Choosing moments to bound the energy of an open chain of 5 sites in the attractive Hubbard model

The five sites have one orbital each, and the four bonds are 1–2–3–4–5. The Hamiltonian is H = −t Σ hᵢⱼ + U Σ nᵢ↑nᵢ↓, where hᵢⱼ = Σσ (c†ᵢσ cⱼσ + h.c.) hops along a bond. Here t = 1 and U = −2, so energies are in units of t.

E₀ is the lowest energy of this finite lattice model with five electrons. Which of 11 families of constraints raise a lower bound on it most cheaply?

Bounds are rounded outwards (lower ones down, upper ones up), and in the table of candidates, shares between 1.5% and 2% are rounded down. Unless stated otherwise, gaps and percentages come from the printed numbers, and those marked ≤ are rounded up.

The one-electron levels are ±1.732, ±1 and 0, so five free electrons leave an open shell, with one in the orbital at 0, at a total of −5.46. With the interaction, the best determinant found gives E₀ ≤ −7.82374, and a numerical eigenvector of spin 1/2 over 100 determinants gives E₀ ≤ −8.16604. Their difference, 0.34230, serves as the correlation energy.

A ground state chosen with total Sᶻ = ½ makes the matrix ⟨A†B⟩ positive semidefinite for A, B in any list of operators, and has ⟨A†(Σnᵢ − 5)⟩ = ⟨A†(Sᶻ − ½)⟩ = 0, so the least ⟨H⟩ under these conditions is a lower bound. The first list has 1, cᵢσ, nᵢ, nᵢ↑nᵢ↓, cᵢ↑cᵢ↓, the spins Sᵢ and their adjoints. Operators that lead to an impossible sector are set to annihilate the state. Averaging over particle–hole conjugation and the symmetry (1↔5, 2↔4) leaves 52 unknown moments, and the bound is −9.46411, which up to rounding is the free value plus U for two pairs. No state has the optimal moments found. They make site 2 empty, single and double with probabilities p₀ = 0.4999, p₁ = 0.0002 and p₂ = 0.4999, for which Cauchy–Schwarz limits √(⟨h₁₂⟩² + ⟨h₂₃⟩²) to √(8p₁)(√p₀ + √p₂) = 0.06, yet they have √(1.577² + 1.155²) = 1.95.

At site 2 the equations of motion are
  [c₂↑, H] = −c₁↑ − c₃↑ − 2n₂↓c₂↑,
  [n₂↓c₂↑, H] = −2n₂↓c₂↑ − (n₂↓c₁↑ − S⁻₂c₁↓ + c†₁↓c₂↑c₂↓) − (n₂↓c₃↑ − S⁻₂c₃↓ + c†₃↓c₂↑c₂↓).
They suggest some of these 11 candidates, each taken together with adjoints, spin-rotated images and i ↔ j:
- Hubbard operators: nᵢ↓cᵢ↑ on the 5 sites
- bond hops: c†ᵢσ cⱼσ′ on the 4 bonds
- bond pairs: cᵢσ cⱼσ′ on the 4 bonds
- spin-dressed electrons: Sᶻᵢcⱼ↑ + S⁻ᵢcⱼ↓ on the 4 bonds
- pair-dressed holes: c†ⱼ↓cᵢ↑cᵢ↓ on the 4 bonds
- spin-3/2 operators: S⁺ᵢcⱼ↓ on the 4 bonds
- distant hops: c†ᵢσ cₖσ′ on the 3 pairs i, k two bonds apart
- distant pairs: cᵢσ cₖσ′ on the 3 pairs i, k two bonds apart
- three-site operators: the spin-½ parts of c†cc, one factor per site, on the 3 connected triples
- four-site density matrices: ρ ⪰ 0 on the 2 connected sets of four
- stationarity conditions: ⟨[H, A†B]⟩ = 0, true of any eigenstate, for A and B of the form cᵢ↑ or nᵢ↓cᵢ↑

Each round tries every candidate left. The table gives the share of the remaining gap that it closes, and in brackets the moments that it adds. Of those that close at least 2% and a third of the round's largest share, the best per added moment is kept. A row ends when its family is kept. We stop after three rounds. Figures for sets whose bounds aren't printed use unrounded values.

candidate | round 1 | round 2 | round 3
Hubbard operators | 88% (16)
bond hops | 90% (48) | 39% (44) | 31% (40)
bond pairs | 0% (22) | 0% (18) | 25% (13)
spin-dressed electrons | 65% (34) | 36% (40) | 33% (56)
pair-dressed holes | 0% (28) | 47% (36)
spin-3/2 operators | 1% (48) | 7% (54) | 6% (67)
distant hops | 0% (33) | 0% (30) | 16% (26)
distant pairs | 0% (14) | 0% (11) | 0.3% (7)
three-site operators | 5% (87) | 13% (110) | 32% (141)
four-site density matrices | >99.9% (1230) | >99.9% (1216) | >99.9% (1187)
stationarity conditions | 0% (18) | 3% (12) | 1.9% (12)

round | added | moments | largest block | seconds for the kept set | E₀ ≥ | gap/correlation energy
1 | Hubbard operators | 68 | 6 | 0.04 | −8.32511 | 46%
2 | pair-dressed holes | 104 | 10 | 0.05 | −8.25015 | 25%
3 | four-site density matrices | 1291 | 36 | 5.5 | −8.16605 | ≤0.01%

The pair-dressed holes work together with the Hubbard operators: they raise the bound by under 0.001 in round 1, but by 0.07496 in round 2. Once the Hubbard operators are in, the gain from four-site density matrices falls from 1.298 to 0.159.

Here are some uncertified moments of the optima found, beside the symmetry-averaged trial state's. Spin correlations are left out where the energy needn't fix them yet.

moment | round 1 | round 2 | round 3 | trial state
⟨n₁↑n₁↓⟩ | 0.347 | 0.329 | 0.313 | 0.313
⟨n₂↑n₂↓⟩ | 0.310 | 0.314 | 0.307 | 0.307
⟨n₃↑n₃↓⟩ | 0.334 | 0.293 | 0.273 | 0.273
⟨h₁₂⟩ | 1.415 | 1.423 | 1.467 | 1.467
⟨h₂₃⟩ | 1.099 | 1.125 | 1.103 | 1.103
⟨S₁·S₂⟩ | – | – | −0.132 | −0.132
⟨S₂·S₃⟩ | – | – | −0.075 | −0.075

The mean occupations per one-electron orbital, each rounded on its own, are:

level | round 1 | round 2 | round 3 | trial state
−1.732 | 1.962 | 1.968 | 1.953 | 1.953
−1.000 | 1.848 | 1.870 | 1.919 | 1.919
0.000 | 1.000 | 1.000 | 1.000 | 1.000
1.000 | 0.152 | 0.130 | 0.081 | 0.081
1.732 | 0.038 | 0.031 | 0.047 | 0.047

With the multipliers checked in interval arithmetic, the families kept give −8.16605 ≤ E₀ ≤ −8.16604. For other values of U, here is the bracket with the first list and Hubbard operators, and the share of it that one more family closes.

U | −8 | 1 | 2 | 4 | 8 | 16
E₀ ≤ | −18.725 | −4.402 | −3.554 | −2.417 | −1.382 | −0.721
E₀ ≥ | −19.491 | −4.447 | −3.688 | −2.663 | −1.613 | −0.861
bond hops | 41% | 36% | 38% | 31% | 20% | 13%
bond pairs | 0% | 0% | 0% | 0% | <0.1% | <0.1%
spin-dressed electrons | 44% | 65% | 70% | 70% | 70% | 68%
pair-dressed holes | 54% | 39% | 34% | 24% | 15% | 8%
spin-3/2 operators | 35% | 10% | 9% | 7% | 4% | 3%
distant hops | 0% | 0% | 0% | 0% | 0% | 0%
distant pairs | 0% | 0% | 0% | 0% | 0% | 0%
three-site operators | 6% | 16% | 17% | 14% | 9% | 3%
four-site density matrices | >99.9% | >99.9% | >99.9% | >99.9% | >99.9% | >99.9%
stationarity conditions | 2% | 1% | 1% | 1% | 0.4% | 1%